Kerr modes with pair creation on an infinite decorated chain of three sites per cell

The a are boson annihilation operators, with no limit on the numbers n = a†a. H is the sum of h over all shifts of the site numbers by multiples of 3. Enclose the ground-state energy per cell, e₀, for
  (a) h = 2a₁†a₁ − 8a₂†a₂ + 2a₃†a₃ + 3a₁†²a₁² + a₂†²a₂² + 3a₃†²a₃² − (a₁a₂ + a₁a₄ + 4a₁a₅ + 2a₁² + 4a₂a₃ + 4a₂a₅ + 6a₂² + 4a₃² + h.c.)
  (b) h = 2a₂†a₂ − 8a₃†a₃ + 3a₁†²a₁² + 3a₂†²a₂² + 2a₃†²a₃² − (4a₁a₂ + 4a₁a₄ + 2a₁a₅ + 6a₁² + 4a₂a₃ + 4a₂a₅ + 12a₃² + h.c.)
  (c) h = 6a₁†a₁ + 2a₃†a₃ + a₁†²a₁² + 2a₂†²a₂² + 3a₃†²a₃² − (2a₁a₂ + 2a₁a₄ + 2a₁a₅ + 4a₁² + 2a₂a₃ + a₂a₅ + 4a₂² + 4a₃² + h.c.)
  (d) h = −4a₁†a₁ + 4a₂†a₂ − 2a₃†a₃ + 2a₁†²a₁² + a₂†²a₂² + 2a₃†²a₃² − (3a₁a₂ + 2a₁a₄ + 2a₁a₅ + 2a₂a₃ + 6a₂a₅ + 12a₃² + h.c.)

Bounds are rounded outwards (lower ones down, upper ones up). Percentages come from the rounded numbers as printed.

(a) With |A|² = A†A, put each term that changes the n's into a square:
  (1/2)|2a₁ − a₂†|² = 1/2 + 2a₁†a₁ + (1/2)a₂†a₂ − (a₁a₂ + h.c.)
  |a₁ − a₄†|² = 1 + a₁†a₁ + a₄†a₄ − (a₁a₄ + h.c.)
  (4/3)|3a₁ − a₅†|² = 4/3 + 12a₁†a₁ + (4/3)a₅†a₅ − (4a₁a₅ + h.c.)
  2|a₂ − 2a₃†|² = 8 + 2a₂†a₂ + 8a₃†a₃ − (4a₂a₃ + h.c.)
  4|a₂ − a₅†|² = 4 + 4a₂†a₂ + 4a₅†a₅ − (4a₂a₅ + h.c.)
  (2/3)|−3 + a₁²|² = 6 + (2/3)a₁†²a₁² − (2a₁² + h.c.)
  (1/2)|−12 + a₂²|² = 72 + (1/2)a₂†²a₂² − (6a₂² + h.c.)
  2|−2 + a₃²|² = 8 + 2a₃†²a₃² − (4a₃² + h.c.)
Since a†²a² = n(n − 1), what is left, up to shifts, is −605/6 and a function of each whole number n:
  (7/3)n₁(n₁ − 1) − 14n₁ ≥ −28, at n₁ = 3
  (1/2)n₂(n₂ − 1) − (119/6)n₂ ≥ −620/3, at n₂ = 20
  n₃(n₃ − 1) − 6n₃ ≥ −12, at n₃ = 3
The squares are nonnegative, so adding all this gives e₀ ≥ −695/2 = −347.5.

For an upper bound, take coherent states with α = (1.5, 4, 1.5) in every cell, which replace each a and a† by its α. Then ⟨h⟩ = 2·2.25 − 8·16 + 2·2.25 + 3·5.0625 + 256 + 3·5.0625 − 2·6 − 2·2.25 − 8·6 − 4·2.25 − 8·6 − 8·16 − 12·16 − 8·2.25 = −292.125.

Hence −347.5 ≤ e₀ ≤ −292.125, a gap of 19% of the trial energy's depth below the vacuum (at 0).

(b) Take
  4|a₁ − a₂†|² = 4 + 4a₁†a₁ + 4a₂†a₂ − (4a₁a₂ + h.c.)
  4|a₁ − a₄†|² = 4 + 4a₁†a₁ + 4a₄†a₄ − (4a₁a₄ + h.c.)
  2|a₁ − a₅†|² = 2 + 2a₁†a₁ + 2a₅†a₅ − (2a₁a₅ + h.c.)
  (2/3)|3a₂ − 2a₃†|² = 8/3 + 6a₂†a₂ + (8/3)a₃†a₃ − (4a₂a₃ + h.c.)
  4|a₂ − a₅†|² = 4 + 4a₂†a₂ + 4a₅†a₅ − (4a₂a₅ + h.c.)
  (3/2)|−4 + a₁²|² = 24 + (3/2)a₁†²a₁² − (6a₁² + h.c.)
  (4/3)|−9 + a₃²|² = 108 + (4/3)a₃†²a₃² − (12a₃² + h.c.)
What is left, up to shifts, is −446/3 and
  (3/2)n₁(n₁ − 1) − 14n₁ ≥ −40, at n₁ = 5
  3n₂(n₂ − 1) − 18n₂ ≥ −36, at n₂ = 3
  (2/3)n₃(n₃ − 1) − (32/3)n₃ ≥ −48, at n₃ = 8
So e₀ ≥ −818/3 ≥ −272.6667.

For an upper bound, take coherent states with α = (2, 2, 3) in every cell. Then ⟨h⟩ = 2·4 − 8·9 + 3·16 + 3·16 + 2·81 − 8·4 − 8·4 − 4·4 − 12·4 − 8·6 − 8·4 − 24·9 = −230.

Hence −272.6667 ≤ e₀ ≤ −230, a gap of 19% of the trial energy's depth below the vacuum (at 0).

(c) Take
  2|a₁ − a₂†|² = 2 + 2a₁†a₁ + 2a₂†a₂ − (2a₁a₂ + h.c.)
  2|a₁ − a₄†|² = 2 + 2a₁†a₁ + 2a₄†a₄ − (2a₁a₄ + h.c.)
  2|a₁ − a₅†|² = 2 + 2a₁†a₁ + 2a₅†a₅ − (2a₁a₅ + h.c.)
  (1/6)|3a₂ − 4a₃†|² = 8/3 + (3/2)a₂†a₂ + (8/3)a₃†a₃ − (2a₂a₃ + h.c.)
  |a₂ − a₅†|² = 1 + a₂†a₂ + a₅†a₅ − (a₂a₅ + h.c.)
  (4/5)|−5 + a₁²|² = 20 + (4/5)a₁†²a₁² − (4a₁² + h.c.)
  |−4 + a₂²|² = 16 + a₂†²a₂² − (4a₂² + h.c.)
  (2/3)|−3 + 2a₃²|² = 6 + (8/3)a₃†²a₃² − (4a₃² + h.c.)
What is left, up to shifts, is −155/3 and
  (1/5)n₁(n₁ − 1) − 2n₁ ≥ −6, at n₁ = 5
  n₂(n₂ − 1) − (15/2)n₂ ≥ −18, at n₂ = 4
  (1/3)n₃(n₃ − 1) − (2/3)n₃ ≥ −2/3, at n₃ = 1
So e₀ ≥ −229/3 ≥ −76.3334.

For an upper bound, take coherent states with α = (2.2, 2, 1.2) in every cell. Then ⟨h⟩ = 6·4.84 + 2·1.44 + 23.4256 + 2·16 + 3·2.0736 − 4·4.4 − 4·4.84 − 4·4.4 − 8·4.84 − 4·2.4 − 2·4 − 8·4 − 8·1.44 = −60.8336.

Hence −76.3334 ≤ e₀ ≤ −60.8336, a gap of 25% of the trial energy's depth below the vacuum (at 0).

(d) Take
  (1/2)|3a₁ − 2a₂†|² = 2 + (9/2)a₁†a₁ + 2a₂†a₂ − (3a₁a₂ + h.c.)
  2|a₁ − a₄†|² = 2 + 2a₁†a₁ + 2a₄†a₄ − (2a₁a₄ + h.c.)
  (1/3)|3a₁ − 2a₅†|² = 4/3 + 3a₁†a₁ + (4/3)a₅†a₅ − (2a₁a₅ + h.c.)
  2|a₂ − a₃†|² = 2 + 2a₂†a₂ + 2a₃†a₃ − (2a₂a₃ + h.c.)
  6|a₂ − a₅†|² = 6 + 6a₂†a₂ + 6a₅†a₅ − (6a₂a₅ + h.c.)
  (12/7)|−7 + a₃²|² = 84 + (12/7)a₃†²a₃² − (12a₃² + h.c.)
What is left, up to shifts, is −292/3 and
  2n₁(n₁ − 1) − (31/2)n₁ ≥ −38, at n₁ = 4
  n₂(n₂ − 1) − (40/3)n₂ ≥ −154/3, at n₂ = 7
  (2/7)n₃(n₃ − 1) − 4n₃ ≥ −16, at n₃ = 7
So e₀ ≥ −608/3 ≥ −202.6667.

For an upper bound, take coherent states with α = (2, 2.5, 2.5) in every cell. Then ⟨h⟩ = −4·4 + 4·6.25 − 2·6.25 + 2·16 + 39.0625 + 2·39.0625 − 6·5 − 4·4 − 4·5 − 4·6.25 − 12·6.25 − 24·6.25 = −170.3125.

Hence −202.6667 ≤ e₀ ≤ −170.3125, a gap of 19% of the trial energy's depth below the vacuum (at 0).